100 bosons in a double well with repulsion: bounds from sums of squares

100 bosons share two modes, with hopping 6 and on-site interaction U = 1. S_z is half the population difference, and a constant is dropped. On the 101 states of S = 50, with [S_x, S_y] = iS_z,
H = S_z² − 12 S_x.
Bound the lowest eigenvalue E.

Bounds are rounded outwards (lower ones down, upper ones up). Gaps come from the printed numbers, unless stated otherwise.

A coherent state along the unit vector n has ⟨S_x²⟩ = 2475 n_x² + 25, so ⟨H⟩ = 2475 n_z² − 600 n_x + 25. At n = (1, 0, 0), E ≤ −575.0. At the unrounded minimum the curvatures of ⟨H⟩/S are 12.00 and 111.0, so harmonic fluctuations would lower its −575.00 by (√111.0 − √12.00)²/4, to −587.50 (uncertified). With m the projection on the unrounded best n, the states m = 49 and 48 lie 61.5 and 122 above m = 50, and |⟨50|H|48⟩| ≈ 35.2. Mixing m ≥ 48 gives E ≤ −584.41, m ≥ 46 gives E ≤ −586.73, m ≥ 42 gives E ≤ −587.59 and m ≥ 34 gives E ≤ −587.67.

Berezin–Lieb. H is an integral over coherent-state projectors, which resolve the identity, of a function found by S_x → 51 n_x and S_x² → 51·51.5 n_x² − 25.5. So E is at least that function's minimum on the sphere. The function is 2626.5 n_z² − 612 n_x − 25.5. Adding 307.3005 (n² − 1) and completing squares, E ≥ −25.5 − 307.3005 − 306²/307.3005 ≥ −637.6.

Real squares. Adding 0.12 times the Casimir S_x² + S_y² + S_z² = 2550 gives H + 306 = 0.12 S_x² + 0.12 S_y² + 1.12 S_z² − 12 S_x. Completing each square, E ≥ −306 − 6²/0.12 ≥ −606.0. Equality would need the sharp values S_x = 50, S_y = 0 and S_z = 0, against ΔS_y ΔS_z ≥ |⟨S_x⟩|/2 = 25.

Complex squares are positive too, and bring in the commutators:
A = 0.1173 S_x − 5.819, A†A = 0.01375929 S_x² − 1.3651374 S_x + 33.860761,
B = 1.1173 S_z − 0.362 iS_y, B†B = 0.131044 S_y² + 1.24835929 S_z² − 0.4044626 S_x.
With 0.1173 times the Casimir,
H + 299.115 = 0.1173 S_x² + 0.1173 S_y² + 1.1173 S_z² − 12 S_x = A†A/0.1173 + B†B/1.1173 + r S_y² − 5.819²/0.1173,
where r = 0.1173 − 0.362²/1.1173 ≈ 1.4×10⁻⁵ > 0. So E ≥ −299.115 − 5.819²/0.1173 ≥ −587.79.

Diagonalization gives E ≤ −587.6705, which is about 12.7 below the best coherent state's −575.00. Gaps are shares of that 12.7. The ground state's unrounded moments give ⟨A†A/0.1173⟩ ≈ 0.11, ⟨B†B/1.1173⟩ ≈ 0.0025 and ⟨r S_y²⟩ ≈ 0.0010. The best sums of squares of polynomials of degree d in the spin give these bounds, beside the (uncertified) moments of their dual solutions. Each row has its own certificate, which isn't printed, so d = 1 can beat the rounded squares above.
d | operators | E ≥ | gap | ⟨S_x²⟩ | ⟨S_y²⟩ | ⟨S_z²⟩ | ⟨S_x⟩ | time
1 | 4 | −587.7818 | 0.88% | 2465.31 | 76.65 | 8.04 | 49.65 | 20 ms
2 | 9 | −587.6706 | 0.00079% | 2466.33 | 75.51 | 8.16 | 49.65 | 70 ms
exact | – | −587.6706 | – | 2466.33 | 75.51 | 8.16 | 49.65 | –

For other spins, with the linear terms multiplied by S/50, the energy, that scale and each method's gap are below. The row S = 50 uses the figures above, and the others unrounded ones.
S | E ≤ | scale | Berezin–Lieb | real squares | d = 1 | d = 2
25/2 | −34.4 | 3.17 | 405% | 145% | 3.5% | ≤0.01%
25 | −143.8 | 6.34 | 397% | 145% | 1.7% | ≤0.01%
50 | −587.6 | 12.7 | 393% | 144% | 0.88% | 0.00079%
100 | −2375.3 | 25.3 | 391% | 145% | 0.44% | ≤0.01%